One electron on the bare nuclei of C₃H₅F (SMILES C/C=C/F)

The 9 nuclei of C₃H₅F are fixed by this idealized Z-matrix, in bohr and degrees:
C1
C2 C1 2.8
C3 C2 2.5 C1 124
F4 C3 2.55 C2 121 C1 180
H5 C1 2.05 C2 110 C3 −120
H6 C1 2.05 C2 110 C3 120
H7 C1 2.05 C2 112 C3 0
H8 C2 2.05 C1 117 H5 60
H9 C3 2.05 C2 127 C1 0
One nonrelativistic electron in ℝ³ has H = −½Δ − Σ Zᵢ/rᵢ in atomic units. We enclose the deepest levels of this ion, C₃H₅F³¹⁺.

Bounds are rounded outwards (lower ones down, upper ones up). Percentages come from the printed numbers.

Near a nucleus Z, the other 8 attract by Φ + U₁ + U₂ + …, where the multipole Uₗ has the angular mean square (Mₗrˡ)²/(2l+1), so M₁ is the field. Its 1s level should be near e = −Z²/2 − Φ. Distances are shown rounded, but all sums use them unrounded.
C1: Φ = 6/2.8 + 6/4.68 + 9/7.02 + 3×1/2.05 + 1/4.15 + 1/5.34 ≈ 6.598, so e ≈ −24.598. The fields, 0.77 from C2, 0.27 from C3, 0.24 from H5, 0.24 from H6 and 4 more, combine to M₁ = 1.02; M₂ = 0.244 and M₃ = 0.211.
C2: Φ = 6/2.8 + 6/2.5 + 9/4.40 + 2×1/3.996 + 1/4.04 + 1/2.05 + 1/4.08 ≈ 8.071, so e ≈ −26.071. The fields, 0.96 from C3, 0.77 from C1, 0.47 from F4, 0.24 from H8 and 4 more, combine to M₁ = 0.859; M₂ = 0.567 and M₃ = 0.253.
C3: Φ = 6/4.68 + 6/2.5 + 9/2.55 + 2×1/6.000 + 1/4.97 + 1/3.93 + 1/2.05 ≈ 8.488, so e ≈ −26.488. The fields, 1.4 from F4, 0.96 from C2, 0.27 from C1, 0.24 from H9 and 4 more, combine to M₁ = 0.960; M₂ = 0.683 and M₃ = 0.341.
F4: Φ = 6/7.02 + 6/4.40 + 6/2.55 + 2×1/8.16 + 1/7.51 + 1/4.82 + 1/3.82 ≈ 5.420, so e ≈ −45.920. The fields, 0.92 from C3, 0.31 from C2, 0.12 from C1, 0.068 from H9 and 4 more, combine to M₁ = 1.45; M₂ = 0.443 and M₃ = 0.152.

Cutting space into disjoint balls and their exterior, with Neumann conditions, lowers every level. For a nucleus alone in a ball of radius d, the slopes of hydrogen's regular s and p solutions at Zd give floors, in units of Z²: F (d = 1.2) has its first two levels above −0.501×81 and −0.136×81; C (d = 0.9) has its first two levels above −0.504×36 and −0.183×36; H (d = 0.6) has no level under −2.557. In F4's ball the others attract by at most Σ Z/(distance − 1.2) ≈ 6/5.82 + 6/3.20 + 6/1.35 + 2×1/6.96 + 1/6.31 + 1/3.62 + 1/2.62, which rounds up to 8.5. The exterior's potential is harmonic, so it is lowest on some ball's surface. For each ball, here are that attraction, the floors under its first two levels, and the floor under the potential on its surface.
ball | others | first | second | surface
C1 | 9.4 | −27.6 | −16.0 | −16.1
C2 | 11.7 | −29.9 | −18.3 | −18.4
C3 | 12.7 | −30.9 | −19.3 | −19.4
F4 | 8.5 | −49.1 | −19.6 | −16.0
H8 (the worst H) | 10.7 | −13.3 | – | −12.4
So at most 4 levels lie under ρ = −19.6, set by F4's second level, and the ground energy is at least −49.1, against −512 for the united atom.

With that count, Temple's lower bound lies about σ²/(−19.6 − e) under the energy of a trial function with variance σ². A plain 1s has σ² ≈ M₁²/Z² + 9M₂²/2Z⁴ + 45M₃²/Z⁶. The factor 1 + Σ Uₗ(1/(lZ²) + r/((l+1)Z)), over l ≤ L, cancels those multipoles and gains about 9M₁²/4Z⁴ + 15M₂²/2Z⁶ + 525M₃²/8Z⁸.
C1: σ² ≈ 1.02²/36 + 0.244²/288 + 0.211²/1037 ≈ 0.029, and with every remainder bounded it is at most 0.030, costing 0.030/5.00 = 0.0060. Polarizing gains 0.0018 + 9.6×10⁻⁶ + 1.7×10⁻⁶, and leaves σ² ≤ 0.00043, 0.00011, 4.6×10⁻⁵ for L = 1, 2, 3.
C2: σ² ≈ 0.859²/36 + 0.567²/288 + 0.253²/1037 ≈ 0.022, and with every remainder bounded it is at most 0.022, costing 0.022/6.47 = 0.0034. Polarizing gains 0.0013 + 5.2×10⁻⁵ + 2.5×10⁻⁶, and leaves σ² ≤ 0.0014, 0.00012, 3.0×10⁻⁵ for L = 1, 2, 3.
C3: σ² ≈ 0.960²/36 + 0.683²/288 + 0.341²/1037 ≈ 0.027, and with every remainder bounded it is at most 0.028, costing 0.028/6.89 = 0.0041. Polarizing gains 0.0016 + 7.5×10⁻⁵ + 4.5×10⁻⁶, and leaves σ² ≤ 0.0019, 0.00021, 4.6×10⁻⁵ for L = 1, 2, 3.
F4: σ² ≈ 1.45²/81 + 0.443²/1458 + 0.152²/11810 ≈ 0.026, and with every remainder bounded it is at most 0.027, costing 0.027/26.3 = 0.0010. Polarizing gains 0.00072 + 2.8×10⁻⁶ + 3.5×10⁻⁸, and leaves σ² ≤ 0.00018, 6.8×10⁻⁶, 4.2×10⁻⁶ for L = 1, 2, 3.

Lehmann's method treats the 4 functions together: if (H−λ)(H−ρ) is negative on the span of m of them, m levels lie between λ and ρ. Terms between sites are bounded by Cauchy–Schwarz. This and Ritz's upper bounds take 0.4 s of interval arithmetic. The table has each level's enclosure without polarization, its widths before rounding as L grows, and the best enclosure.
level | near | L=0 | widths at L=1, 2, 3 | best | width/Φ
1 | F4 | [−45.92095, −45.91994] | 6×10⁻⁶, 2×10⁻⁷, 1×10⁻⁷ | [−45.9206728, −45.9206725] | 6×10⁻⁶%
2 | C3 | [−26.4921, −26.4880] | 0.0003, 4×10⁻⁵, 1×10⁻⁵ | [−26.48971, −26.48969] | 0.0002%
3 | C2 | [−26.0748, −26.0714] | 0.0002, 2×10⁻⁵, 8×10⁻⁶ | [−26.072755, −26.072747] | 0.0001%
4 | C1 | [−24.6042, −24.5982] | 8×10⁻⁵, 2×10⁻⁵, 9×10⁻⁶ | [−24.600050, −24.600040] | 0.0002%

The C levels spread over at least 1.88, from C3 up to C1. To more digits C1's e is in [−24.5982017, −24.5982016], so level 4 lies between 0.00183 and 0.00185 below it. The balls' −49.1 was 6.9% too low.